Order of two Bloch levels at Γ in a rhombohedral lattice with space group R3̄c

A particle in the infinite continuum has H = −∇² + V, with

V = 0.5 C₁
C₁ = cos(3x − 2y − z) − cos(3x − y + z) − cos(2x − 3y − z) + cos(2x + y + z) + cos(x − 3y + z) − cos(x + 2y − z)

The coordinates are the phases bᵢ·r of the conventional cell's reciprocal basis, so ∇² = ∂x² + ∂x∂y + ∂y² + 0.1∂z², with energies in units of ħ²b₁²/2m. Reciprocal vectors G = (h, j, l) have integer entries with j + l − h divisible by 3, and |G|² = h² + hj + j² + 0.1l².

At Bloch vector k = (0, 0, 0), sector A is odd under (x, y, z) → (−x + y, y, z + π) and (y, −x + y, −z). Sector B is odd under (−x + y, y, z + π) and (y, x, −z + π). Bound their lowest levels, E_A and E_B, and Δ = E_B − E_A.

Bounds are rounded outwards (lower ones down, upper ones up), and each term in a sum's upper bound is rounded up. Percentages, and bounds on Δ for this V, come from the printed numbers.

Term by term V ≥ −(0.5×6) = −3, and subdividing the cell proves V ≥ v = −2.2.

Sector A has symmetrized waves of kinetic energy 0.9, 1.1, 3, …, of which three are needed.

function | kinetic energy t | mean square
f₁ = sin 3z | 0.9 | 1/2
f₂ = sin(3x − 2y + 2z) + sin(3x − y − 2z) − sin(2x − 3y + 2z) − sin(2x + y − 2z) − sin(x − 3y − 2z) − sin(x + 2y + 2z) | 7.4 | 3
f₃ = sin(3x − 2y − 4z) + sin(3x − y + 4z) − sin(2x − 3y − 4z) − sin(2x + y + 4z) − sin(x − 3y + 4z) − sin(x + 2y − 4z) | 8.6 | 3

C₁f₁ = (1/2) f₂ − (1/2) f₃
Vf₁ = 0.25 f₂ − 0.25 f₃

So f₁ has energy θ = 0.9, and squared couplings (after normalization) w₂ = 0.25²×6 = 0.375 and w₃ = 0.25²×6 = 0.375. W = V − v is nonnegative with mean 2.2 in f₁, so Cauchy–Schwarz gives W ≥ |Wf₁⟩⟨Wf₁|/⟨f₁, Wf₁⟩ (Aronszajn). This rank-one term lifts the lowest level of −∇² + v from −1.3 to at least E, for any E between that and the next level, −1.1, at which Σ w/(t + v − E) ≤ 2.2²/(E + 1.3) − 2.2. At E = −1.11 the left side is 0.375/6.31 + 0.375/7.51 ≤ 0.060 + 0.050 = 0.110 and the right is at least 23.273, so E_A ≥ −1.11. V averages 0 in f₂, so f₁ + u f₂ has energy (0.9 + 3 u + 44.4 u²)/(1 + 6 u²), and u = −0.038 gives E_A ≤ 0.85.

Sector B starts at t = 0.9, 1.1, 3.5, …, of which three are needed.

function | t | mean square
g₁ = cos 3z | 0.9 | 1/2
g₂ = cos(3x − 2y + 2z) − cos(3x − y − 2z) − cos(2x − 3y + 2z) + cos(2x + y − 2z) + cos(x − 3y − 2z) − cos(x + 2y + 2z) | 7.4 | 3
g₃ = cos(3x − 2y − 4z) − cos(3x − y + 4z) − cos(2x − 3y − 4z) + cos(2x + y + 4z) + cos(x − 3y + 4z) − cos(x + 2y − 4z) | 8.6 | 3

C₁g₁ = (1/2) g₂ + (1/2) g₃
Vg₁ = 0.25 g₂ + 0.25 g₃

Here θ = 0.9, and w₂ = 0.25²×6 = 0.375 and w₃ = 0.25²×6 = 0.375. Now W has mean 2.2, and E = −1.11 lies between −1.3 and −1.1. The sum is 0.375/6.31 + 0.375/7.51 ≤ 0.060 + 0.050 = 0.110, against 2.2²/0.19 − 2.2 ≥ 23.273, so E_B ≥ −1.11. V averages 0 in g₂, so g₁ + u g₂ has energy (0.9 + 3 u + 44.4 u²)/(1 + 6 u²), and u = −0.038 gives E_B ≤ 0.85.

So far −1.96 ≤ Δ ≤ 1.96, which leaves the order open. Now let P project on a sector's n functions of least kinetic energy, listed above or not. Ritz's upper bound ignores the rest. Schur's lower bound keeps the couplings to them, but lowers V to −2.2 among them. Aronszajn's lowers W = V + 2.2 ≥ 0 to WP(PWP)⁻¹PW, and also bounds the second level, which Temple's inequality needs.

sector | n | Ritz (upper) | Schur | Aronszajn | Temple | (upper − best lower)/splitting | time
A | 1 | 0.90 | −1.11 | −1.11 | no bound | 4.6×10⁴% | 5 ms
A | 3 | 0.90 | 0.73 | 0.74 | −73.59 | 3696% | 3 ms
A | 7 | 0.90 | 0.73 | 0.74 | −43.44 | 3696% | 4 ms
A | 17 | 0.7874 | 0.7843 | 0.7845 | 0.5626 | 67% | 8 ms
A | 39 | 0.78538 | 0.78491 | 0.78492 | 0.71460 | 11% | 9 ms
A | 87 | 0.7849542 | 0.7849522 | 0.7849522 | 0.7844620 | 0.046% | 22 ms
A | 193 | 0.78495234 | 0.78495231 | 0.78495231 | 0.78494442 | 0.00069% | 79 ms
B | 1 | 0.90 | −1.11 | −1.11 | no bound | 4.6×10⁴% | 5 ms
B | 3 | 0.90 | 0.74 | 0.75 | −3.61 | 3465% | 5 ms
B | 7 | 0.90 | 0.74 | 0.75 | −3.61 | 3465% | 4 ms
B | 16 | 0.79007 | 0.78917 | 0.78919 | 0.73981 | 20% | 6 ms
B | 37 | 0.78967 | 0.78924 | 0.78925 | 0.75799 | 9.7% | 8 ms
B | 84 | 0.78928180 | 0.78928121 | 0.78928121 | 0.78920043 | 0.014% | 21 ms
B | 186 | 0.78928127 | 0.78928123 | 0.78928123 | 0.78927556 | 0.00092% | 81 ms

Hence 0.00432889 ≤ Δ ≤ 0.00432896, and A is lower. Among all the levels at this k (uncertified), E_A is band 2 and E_B is band 3.

First-order perturbation theory gives Δ = 0, missing the splitting. Second order gives 0.9 − 0.375/6.5 − 0.375/7.7 ≈ 0.793606 for A, which is provably too high, by about 200% of |Δ|. For B it gives 0.9 − 0.375/6.5 − 0.375/7.7 ≈ 0.793606, which is provably too high, by about 99.9% of |Δ|.

With λV in place of V, second order predicts Δ ≈ 0 at every λ.

λ | certified Δ
−1 | [0.00432, 0.00433]
0.25 | [0.000001, 0.000002]
0.5 | [0.000066, 0.000067]
1 | [0.00432, 0.00433]
2 | [0.137, 0.138]
4 | [0.621, 0.622]